13 spin-polarized electrons on Haldane's sphere at 2l = 23 with gate-screened repulsion in graphene's n = 1 level

N = 13 spin-polarized electrons share the 24 orbitals of one Landau level on a sphere, a finite shell with l = 23/2. That is one flux quantum below the value 2l = 2 N − 2 of the composite-fermion liquid ν = 1/2 state. With n_m the number of pairs of angular momentum 2l − m (m odd), and Haldane's pseudopotentials V_m as coefficients,
H = 0.328 n₁ + 0.1391 n₃ + 0.0826 n₅ + 0.0586 n₇ + 0.0456 n₉ + 0.0378 n₁₁ + 0.0327 n₁₃ + 0.0293 n₁₅ + 0.027 n₁₇ + 0.0255 n₁₉ + 0.0246 n₂₁ + 0.0243 n₂₃.
These are the rounded values for 1/r − 1/√(r² + 16) (in units of e²/εℓ) in graphene's n = 1 level (equal parts of n = 0 and n = 1), with r the chord in magnetic lengths ℓ and radius √11. There is no neutralizing background. Bound the ground-state energy E.

Bounds are rounded outwards (lower ones down, upper ones up), and the certificate's constant down. Gaps come from the printed numbers, and the shares of the excess are rounded to sum to 100%.

The 12 numbers n_m ≥ 0 sum to 78. Spread evenly over the pair states they give 8.375, the mean energy of all 2,496,144 states. The occupations 110000111111100000011110 of the L_z orbitals give E ≤ 7.547. An unrestricted determinant (0.3 s) gives E ≤ 7.436. The best vector in 56,556 occupation states (7 s) gives E ≤ 7.148. Gaps to the best upper bound are given as shares of the 1.227 gained below that mean.

Minimizing ⟨H⟩ over mean n_m, under conditions that every state obeys, bounds E from below. The rank-k density multipole has the square G_k = 13 + 2 Σ R_k(m) n_m ≥ 0, where the 6j symbol in R_k(m) = 24(−1)^m{23/2 23/2 23−m; 23/2 23/2 k} makes it a polynomial in x = (23 − m)(24 − m)/287.5 − 1: R₁ = x, R₂ = (1725 x² + 6 x − 575)/1144. The eleven holes form h_m = n_m − (1/12) w_m ≥ 0 pairs in a channel of w_m states, so n₁ ≥ 15/4, n₃ ≥ 41/12, n₅ ≥ 37/12 and so on.
With G₁ alone, the minimum 4.432 has n₇ ≈ 67.36 and n₉ ≈ 10.64, where R₁ ≈ −0.054, −0.270 and G₁ = 0. Dually, with rounded multipliers, every V_m ≥ 0.0618 + 0.0603 R₁, and Σ R_k n_m ≥ −6.5, so E ≥ 78·0.0618 − 6.5·0.0603 ≥ 4.428.
With G₁ and G₂ alone, the minimum 5.580 has n₃ ≈ 4.18, n₅ ≈ 54.97 and n₂₃ ≈ 18.85, where R₂ ≈ −0.180, −0.447, 1.000 and G₁ = G₂ = 0. Dually, again with rounded multipliers, every V_m ≥ 0.0889 + 0.1370 R₁ + 0.0723 R₂, so E ≥ 78·0.0889 − 6.5·0.2093 ≥ 5.573.
With G₁, …, G₃ alone, the minimum 6.382 has n₃ ≈ 30.88, n₅ ≈ 11.38, n₁₃ ≈ 29.55 and n₁₅ ≈ 6.20, where R₃ ≈ −0.453, −0.279, 0.345, 0.079 and G₁ = G₂ = G₃ = 0.
With G₁, …, G₄ alone, the minimum 6.623 has n₁ ≈ 1.36, n₃ ≈ 32.77, n₉ ≈ 7.49, n₁₁ ≈ 29.03 and n₂₃ ≈ 7.35, where R₄ ≈ −0.320, −0.256, 0.141, −0.210, 1.000 and G₁ = G₂ = G₃ = G₄ = 0.
Each row gives the bound, and the multipole that its minimum violates most, both from unrounded n_m.
conditions | E ≥ | gap | worst multipole | time
G_k, k ≤ 1 | 4.432 | 221% | G₂ = −63 | <1 ms
G_k, k ≤ 2 | 5.580 | 128% | G₁₃ = −60 | <1 ms
G_k, k ≤ 3 | 6.382 | 62% | G₄ = −27 | 1 ms
G_k, k ≤ 4 | 6.623 | 43% | G₁₁ = −35 | 2 ms
G_k, k ≤ 5 | 6.674 | 39% | G₈ = −8.1 | 2 ms
G_k, k ≤ 6 | 6.674 | 39% | G₈ = −8.1 | 2 ms
G_k, k ≤ 8 | 6.675 | 39% | G₁₁ = −17 | 3 ms
G_k, k ≤ 10 | 6.680 | 38% | G₁₁ = −18 | 4 ms
G_k, k ≤ 12 | 6.736 | 34% | G₁₃ = −5.9 | 6 ms
G_k, k ≤ 16 | 6.761 | 32% | G₂₀ = −0.16 | 8 ms
G_k, k ≤ 20 | 6.761 | 32% | all ≥ 0 | 10 ms
all G_k, holes | 6.786 | 30% | all ≥ 0 | 20 ms
Onsager's choice, subtracting the potential's own multipole expansion, gives 6.666 (gap 39%).

A rounded certificate for the full linear program subtracts
0.0786 G₁ + 0.0534 G₂ + 0.0241 G₃ + 0.006 G₄ + 0.0006 G₁₁ + 0.0002 G₁₃ + 0.0007 G₂₀ + 0.0627 h₁ + 0.001 h₇ + 0.0004 h₁₇ + 0.0002 h₁₉
from H, leaving the constant −1.88835 and pair energies ≥ 0.11110. So E ≥ 78·0.11110 − 1.88835 ≥ 6.777. The best trial state's excess of 0.371 over that sits, by unrounded values, in h₁ (51%), G₃ (18%), G₂ (13%) and G₄ (9%), with the other 9% in smaller terms. The unrounded certificate, which isn't printed, proves the stronger 6.786.

For cubic O, O†O + OO† has no three-body part, so it constrains the n_m too. Its positivity for O = a†a†a† (T1: 30 blocks up to 4×4, 50 ms) gives 6.939 (gap 17%). Adding O = a†a†a (T2: 34 blocks up to 12×12, 0.2 s) gives 7.058 (gap 7.3%). In all, 7.058 ≤ E ≤ 7.148, with the lower bound from the run with T2, whose own certificate isn't printed.

The mean n_m for m ≤ 19 at each optimum, and the structure factor from all the unrounded n_m (uncertified):
m | x | spread evenly | linear program | + T1, T2 | best trial
1 | 0.76 | 12.72 | 3.75 | 6.12 | 6.75
3 | 0.46 | 11.59 | 23.01 | 17.71 | 16.85
5 | 0.19 | 10.46 | 10.43 | 11.16 | 10.53
7 | −0.05 | 9.33 | 2.75 | 7.27 | 7.99
9 | −0.27 | 8.20 | 6.64 | 7.59 | 8.39
11 | −0.46 | 7.07 | 11.50 | 8.02 | 8.11
13 | −0.62 | 5.93 | 11.59 | 7.12 | 6.56
15 | −0.75 | 4.80 | 1.84 | 5.37 | 4.84
17 | −0.85 | 3.67 | 1.08 | 3.68 | 3.55
19 | −0.93 | 2.54 | 0.75 | 2.38 | 2.57
G_k/13 for k = 1, …, 12, linear program: 0, 0, 0, 0, 0.91, 3.00, 0.49, 0.88, 0.38, 0.05, 0, 0.11.
+ T1, T2: 0.00, 0.05, 0.16, 0.29, 1.21, 1.40, 0.94, 0.66, 0.45, 0.31, 0.24, 0.23.
Best trial: 0.01, 0.07, 0.21, 0.44, 0.97, 1.33, 0.95, 0.63, 0.44, 0.32, 0.26, 0.28.

Adding ⟨H⟩ ≤ 7.148 and extremizing each quantity proves that every ground state has 6.04 ≤ ⟨n₁⟩ ≤ 7.24, 14.58 ≤ ⟨n₃⟩ ≤ 18.96, 7.75 ≤ ⟨G₆⟩ ≤ 28.01 and G₁ ≤ 0.965. As L(L + 1) = 143.75 G₁, its angular momentum is L ≤ 21/2, out of a possible 143/2.